A random-field ferromagnet on the triangular lattice, repeating every 9 sites

The infinite triangular lattice consists of the integer points (x, y), with metric R² = x² + xy + y². Spins σ = ±1 have H = −Σ J σσ′ − Σ η σ, with bonds on the pairs at R² = 1. The couplings have periods (3,0) and (0,3). Counting x from 0 along each row, the rows y = 0 to 2 of a cell are abc, def, ghi. Two letters name a bond, which may cross into the next cell. Unless listed, J = 1 and η = 0.

Sample 1: η = −1 on i; η = 2 on g; η = 3 on c; η = 4 on h; η = −5 on f; η = 5 on e; η = 6 on a.
Sample 2: η = 2 on h; η = −3 on a; η = 3 on b, d; η = −4 on e; η = 4 on g, i; η = −6 on f.
Sample 3: η = −1 on b; η = −3 on f; η = −5 on d; η = 6 on h, i.
Sample 4: η = −2 on d; η = 3 on c; η = −4 on i; η = −6 on e; η = 6 on g.

Bound each sample's ground-state energy per cell, E₀, over all configurations of the infinite lattice.

Per cell, E = −S + 2W, where S is the sum of the strengths |J| and |η|, and W is that sum over the broken (positive) terms. A path of bonds between opposite fields, written [a…b], must break a bond or an end's field. If such paths are weighted so that those through each term add to at most its strength, their total weight is at most W. Those tried here repeat no letter and have at most 6 terms.

Sample 1 has S = 53. Its shortest candidates have 3 terms ([af], [cf], [ci], [ef], [fh], [gi], [hi]), and the best weights give W ≥ 5. Breaking af, cf, ef, fh, i in every cell (a single letter is a field) would pay for these, but gives [adf] no break. Allowing up to 4 terms (46 candidates) gives 6.
The certificate puts weight 1 on [af], [cf], [ef], [fh], [hi], [cif]. So E₀ ≥ −53 + 2·6 = −41.
Setting σ = +1 on the whole cell breaks f, i, so W = 6 and E₀ = −41. The shortest paths proved 83% of W.

Sample 2 has S = 56. Its shortest candidates have 3 terms ([ab], [ad], [ag], [ah], [be], [de], [df], [eg], [eh], [fh], [fi]), and the best weights give W ≥ 10. Breaking be, de, df, eg, fi, a, h in every cell would pay for these, but gives [bhe] no break. Allowing up to 4 terms (68 candidates) gives 13.
The certificate puts weight 1 on [ag], [ab], [be], [df], [eh], [eg], [fi], [fh], [ahg], [bcf], [daf], [def], [ecg]. So E₀ ≥ −56 + 2·13 = −30.
Setting σ = +1 on the whole cell breaks a, e, f, so W = 13 and E₀ = −30. The shortest paths proved 77% of W. A ground state can break terms with spare strength only at zero density, and here these are ac, bd, bh, bi, ci, dg, di, gi, hi, i.

Sample 3 has S = 48. Its shortest candidates have 3 terms ([bh], [bi], [di], [fh], [fi]), and the best weights give W ≥ 4. Breaking di, fh, fi, b in every cell would pay for these, but gives [dgh] no break. Allowing up to 4 terms (26 candidates) gives 9.
The certificate puts weight 1 on [bi], [di], [fi], [fh], [dgh], [dah], [dbh], [deh], [fci]. So E₀ ≥ −48 + 2·9 = −30.
Setting σ = +1 on the whole cell breaks b, d, f, so W = 9 and E₀ = −30. The shortest paths proved 44% of W. Strength is spare on ab, ac, af, ag, bc, be, ce, cg, df, ef, eg, gi, hi, h, i.

Sample 4 has S = 48. Its shortest candidates have 3 terms ([ce], [ci], [dg], [eg], [gi]), and the best weights give W ≥ 5. Breaking ce, ci, dg, eg, gi in every cell would pay for these, but gives [cfi] no break. Allowing up to 4 terms (26 candidates) gives 9.
The certificate puts weight 1 on [ci], [dg], [eg], [gi], [cfi], [cbe], [dag], [ecg], [ghi]. So E₀ ≥ −48 + 2·9 = −30.
Setting σ = −1 on the whole cell breaks c, g, so W = 9 and E₀ = −30. The shortest paths proved 56% of W. Strength is spare on ab, ac, af, ah, bd, bh, bi, de, df, di, ef, eh, fh, e.

All this took 0.08 s.